Two-electron density-matrix bounds for triplet TiC at 2.8 Å, (6e, 9o)

The bond is stretched from 1.66 to 2.8 Å. H is the Coulomb Hamiltonian of 6 electrons in the 9 natural orbitals of a ³A₁ CASSCF/cc-pVDZ solution, with 11 inner orbitals (7 a₁, 2 b₁, 2 b₂) kept full. This finite model is defined by its integrals in double precision, and its lower bounds say nothing about the continuum.

Orbitals (C2v labels; main atomic weights; outer means beyond the valence shells):
1 (a₁): σ; Ti 4s 60%, C 2p 32%
2 (b₁), 3 (b₂): π; Ti 3d 55%, C 2p 44%
4 (b₁), 5 (b₂): π*; C 2p 53%, Ti 3d 44%
6 (a₁): σ*; C 2p 52%, Ti 4s 26%, non-valence 19%
7 (a₁): outer σ
8 (a₁), 9 (a₂): outer C dδ

The determinant Φ with occupations |212100000⟩ and unpaired spins up lies at −885.8579 hartree. E is H's lowest triplet eigenvalue, in millihartree (mEh) from there, and −E will be called the correlation energy. How closely does each positivity condition bound E, and what does it forbid?

Energy bounds are rounded outwards (lower ones down, upper ones up). The gaps and percentages that follow come from the printed numbers, and are rounded down where marked ≥.

⟨H⟩ is linear in the one- and two-electron density matrices (the moments), so its minimum under conditions that every state obeys is a lower bound, here certified in interval arithmetic. The minimizing moments are called the optimum. With annihilators a, occupations n = a†a and their total N, ⟨B†B⟩ ≥ 0 for any linear combination B of monomials aa (D), a†a† (Q) or a†a (G). For aaa (T1) or a†aa (T2), the three-electron terms cancel in ⟨B†B + BB†⟩ ≥ 0. With S_z = S = 1, the sum rules are ⟨X(N↑ − 4)⟩ = ⟨X(N↓ − 2)⟩ = ⟨XS₊⟩ = 0 for X = 1 or a†a. They fix 6 ↑↑, 8 ↑↓ and 1 ↓↓ electron pairs, and 10, 35 and 21 hole pairs. The 1,279 distinct moments fill blocks of these sizes.
operators | A₁ | A₂ | B₁ | B₂
D, Q, ΔS_z = 0 | 25 | 16 | 20 | 20
D, Q, ΔS_z = ±1 | 8 | 8 | 10 | 10
G, ΔS_z = 0 | 50 | 32 | 40 | 40
G, ΔS_z = ±1 | 25 | 16 | 20 | 20
T1, ΔS_z = ±1/2 | 80 | 80 | 82 | 82
T1, ΔS_z = ±3/2 | 16 | 24 | 22 | 22
T2, ΔS_z = ±1/2 | 276 | 249 | 264 | 264
T2, ΔS_z = ±3/2 | 80 | 80 | 82 | 82

Full CI (834 ³A₁ functions) gives a state Ψ with the leading weights |212100000⟩ 0.179, |221010000⟩ 0.179, |210120000⟩ 0.109, |201210000⟩ 0.109, |111111000⟩ 0.099, |122001000⟩ 0.065 and occupations 1.427, 1.124, 1.124, 0.875, 0.875, 0.570, 0.002, 0.001, 0.001. With such a weight, Φ may lie well above the Hartree–Fock determinant, which would make relative gaps look smaller. Ψ proves E ≤ −269.501 and is numerically exact, so a lower bound's gap to that is its own slack. Among cheaper upper bounds, CISD (109 functions) gives −216, CISDT (393 functions) gives −228 and CISDTQ (705 functions) gives −269.25, with excitations counted by orbital occupations.

In the ladder, Pauli caps each spin orbital at one electron. An eigenvalue is the least value of a condition's mean square over B with coefficients of norm 1, and the last column has those below −10⁻⁵ of the next two conditions, at each optimum.
conditions | E ≥ | gap | gap over −E | seconds | eigenvalues
D | −2245 | 1975.499 | 733% | 0.8 | Q −2.0, G −4.5
D+Pauli | −2209 | 1939.499 | 720% | 0.9 | Q −1.0, G −3.3
DQ | −1305 | 1035.499 | 384% | 0.8 | G −1.4, T1 −0.44
DG | −277.98 | 8.479 | 3.1% | 1.2 | Q −0.047, T1 −0.051
DQG | −276.79 | 7.289 | 2.7% | 1.4 | T1 −0.023, T2 −0.044
DQG+T1 | −274.42 | 4.919 | 1.8% | 2.2 | T2 −0.014
DQG+T2 | −270.581 | 1.080 | 0.40% | 16 | T1 −0.0011
DQG+T1+T2 | −270.495 | 0.994 | 0.37% | 18 | –

The D+Pauli optimum violates Q, for example on orbitals 2 [π] and 4 [π*]. For B = a†₂↑a†₄↑, B†B = (1−n₂↑)(1−n₄↑) = 1 − n₂↑ − n₄↑ + n₂↑n₄↑ has the mean 0.025 in Ψ, but −0.500 in that optimum. In all, Q closes 47% of the D+Pauli gap. Imposing this inequality alone gains next to nothing. All of Q on these 2 orbitals gains next to nothing.

The DQ optimum violates G, for example on orbitals 2, 3 [π] and 4, 5 [π*]. Take B₁ = a†₂↑a₄↑ and B₂ = a†₃↓a₅↓.
rounded mean of | Ψ | DQ
B₁†B₁ = (1−n₂↑)n₄↑ = n₄↑ − n₂↑n₄↑ | 0.212 | 0.245
B₂†B₂ = (1−n₃↓)n₅↓ = n₅↓ − n₃↓n₅↓ | 0.212 | 0.214
B₁†B₂ = a†₄↑a₂↑a†₃↓a₅↓ = −a†₃↓a†₄↑a₅↓a₂↑ | 0.012 | 0.910
In the last column the cross term's size exceeds the Cauchy–Schwarz limit √(0.245×0.214) = 0.229. For B = B₁ − B₂, ⟨B†B⟩ = 0.245 + 0.214 − 2×0.910 = −1.361, against 0.400 in Ψ. In all, G closes 99.3% of the DQ gap. Imposing this 2×2 block alone gains next to nothing. All of G on these 4 orbitals gives E ≥ −1013, or 28% of the gain from G.

The DG optimum violates Q, for example on orbitals 1 [σ] and 6 [σ*]. For B = a†₁↑a†₆↑, B†B = (1−n₁↑)(1−n₆↑) = 1 − n₁↑ − n₆↑ + n₁↑n₆↑ has the mean 0.031 in Ψ, but −0.017 in that optimum. In all, Q closes 14% of the DG gap. Imposing this inequality alone gives E ≥ −277.87, or 9.2% of the gain from Q. All of Q on these 2 orbitals gives E ≥ −277.50, or 40% of that gain.

The DQG optimum violates T1, for example on orbitals 1 [σ], 2 [π], 4 [π*] and 6 [σ*]. Take B₁ = a₄↑a₁↓a₁↑ and B₂ = a₆↑a₂↓a₁↑ (braces are anticommutators).
rounded mean of | Ψ | DQG
{B₁†, B₁} = n₁↑n₁↓n₄↑ + (1−n₁↑)(1−n₁↓)(1−n₄↑) = 1 − n₁↑ − n₁↓ − n₄↑ + n₁↑n₁↓ + n₁↑n₄↑ + n₁↓n₄↑ | 0.443 | 0.496
{B₂†, B₂} = n₁↑n₂↓n₆↑ + (1−n₁↑)(1−n₂↓)(1−n₆↑) | 0.163 | 0.111
{B₁†, B₂} = [n₁↑ + (1−n₁↑)]a†₁↓a†₄↑a₆↑a₂↓ = a†₁↓a†₄↑a₆↑a₂↓ | −0.262 | −0.247
In the last column the cross term's size exceeds the Cauchy–Schwarz limit √(0.496×0.111) = 0.235. For B = B₁ + 2B₂, ⟨B†B + BB†⟩ = 0.496 + 4×0.111 − 4×0.247 = −0.048, against 0.047 in Ψ. In all, T1 closes 33% of the DQG gap. Imposing this 2×2 block alone gains next to nothing. All of T1 on these 4 orbitals gives E ≥ −276.48, or 13% of the gain from T1.

The DQG optimum violates T2, for example on orbitals 1 [σ], 2 [π], 4 [π*] and 6 [σ*]. Take B₁ = a†₂↓a₁↓a₁↑ and B₂ = a†₄↑a₆↑a₁↑.
rounded mean of | Ψ | DQG
{B₁†, B₁} = n₁↑n₁↓(1−n₂↓) + (1−n₁↑)(1−n₁↓)n₂↓ = n₂↓ + n₁↑n₁↓ − n₁↑n₂↓ − n₁↓n₂↓ | 0.443 | 0.504
{B₂†, B₂} = n₁↑(1−n₄↑)n₆↑ + (1−n₁↑)n₄↑(1−n₆↑) | 0.163 | 0.097
{B₁†, B₂} = [n₁↑ + (1−n₁↑)]a†₁↓a†₄↑a₆↑a₂↓ = a†₁↓a†₄↑a₆↑a₂↓ | −0.262 | −0.247
In the last column the cross term's size exceeds the Cauchy–Schwarz limit √(0.504×0.097) = 0.221. For B = B₁ + 2B₂, ⟨B†B + BB†⟩ = 0.504 + 4×0.097 − 4×0.247 = −0.096, against 0.047 in Ψ. In all, T2 closes 85% of the DQG gap. Imposing this 2×2 block alone gains next to nothing. All of T2 on these 4 orbitals gives E ≥ −276.38, or 6.6% of the gain from T2.

The DQG+T1 optimum violates T2, for example on orbitals 1 [σ], 6 [σ*] and 7 [outer σ]. Take B₁ = a†₇↓a₆↑a₁↑ and B₂ = a†₇↓a₇↑a₆↑.
rounded mean of | Ψ | DQG+T1
{B₁†, B₁} = n₁↑n₆↑(1−n₇↓) + (1−n₁↑)(1−n₆↑)n₇↓ = n₇↓ + n₁↑n₆↑ − n₁↑n₇↓ − n₆↑n₇↓ | 0.2260 | 0.2280
{B₂†, B₂} = n₆↑n₇↑(1−n₇↓) + (1−n₆↑)(1−n₇↑)n₇↓ | 0.0005 | 0.0004
{B₁†, B₂} = −[n₆↑(1−n₇↓) − (1−n₆↑)n₇↓]a†₁↑a₇↑ = −(n₆↑ − n₇↓)a†₁↑a₇↑ | −0.0062 | −0.0144
In the last column the cross term's size exceeds the Cauchy–Schwarz limit √(0.2280×0.0004) = 0.0095. For B = B₁ + 11B₂, ⟨B†B + BB†⟩ = 0.2280 + 121×0.0004 − 22×0.0144 = −0.0404, against 0.1501 in Ψ. In all, T2 closes 80% of the DQG+T1 gap. Imposing this 2×2 block alone gains next to nothing. All of T2 on these 3 orbitals gives E ≥ −274.36, or 1.5% of the gain from T2.

The optima's moments, here and above, are uncertified. In this selection, n with no arrow counts both spins, and S is an orbital's spin.
rounded mean of | Ψ | DQG+T1+T2 | DQG+T1 | DQG | DQ
n₁ | 1.427 | 1.432 | 1.451 | 1.476 | 0.899
n₂, n₃ | 1.124 | 1.139 | 1.155 | 1.142 | 1.004
n₄, n₅ | 0.875 | 0.859 | 0.836 | 0.845 | 0.996
n₆ | 0.570 | 0.566 | 0.554 | 0.535 | 0.815
n₇ | 0.002 | 0.003 | 0.009 | 0.012 | 0.283
n₈, n₉ | 0.001 | 0.001 | 0.001 | 0.001 | 0.001
a†₆↑a†₆↓a₁↓a₁↑ | −0.293 | −0.292 | −0.286 | −0.320 | −0.394
a†₄↑a†₄↓a₂↓a₂↑ | −0.260 | −0.259 | −0.254 | −0.255 | −0.031
a†₇↑a†₇↓a₁↓a₁↑ | −0.016 | −0.018 | −0.031 | −0.034 | −0.029
S₂·S₄ | 0.116 | 0.112 | 0.107 | 0.112 | 0.240
S₁·S₆ | 0.068 | 0.064 | 0.059 | 0.042 | 0.233

So −270.495 ≤ E ≤ −269.501. CISD provably holds at least 216/276.79 ≥ 78.0% of the correlation energy by DQG, and 216/270.495 ≥ 79.8% by DQG+T1+T2.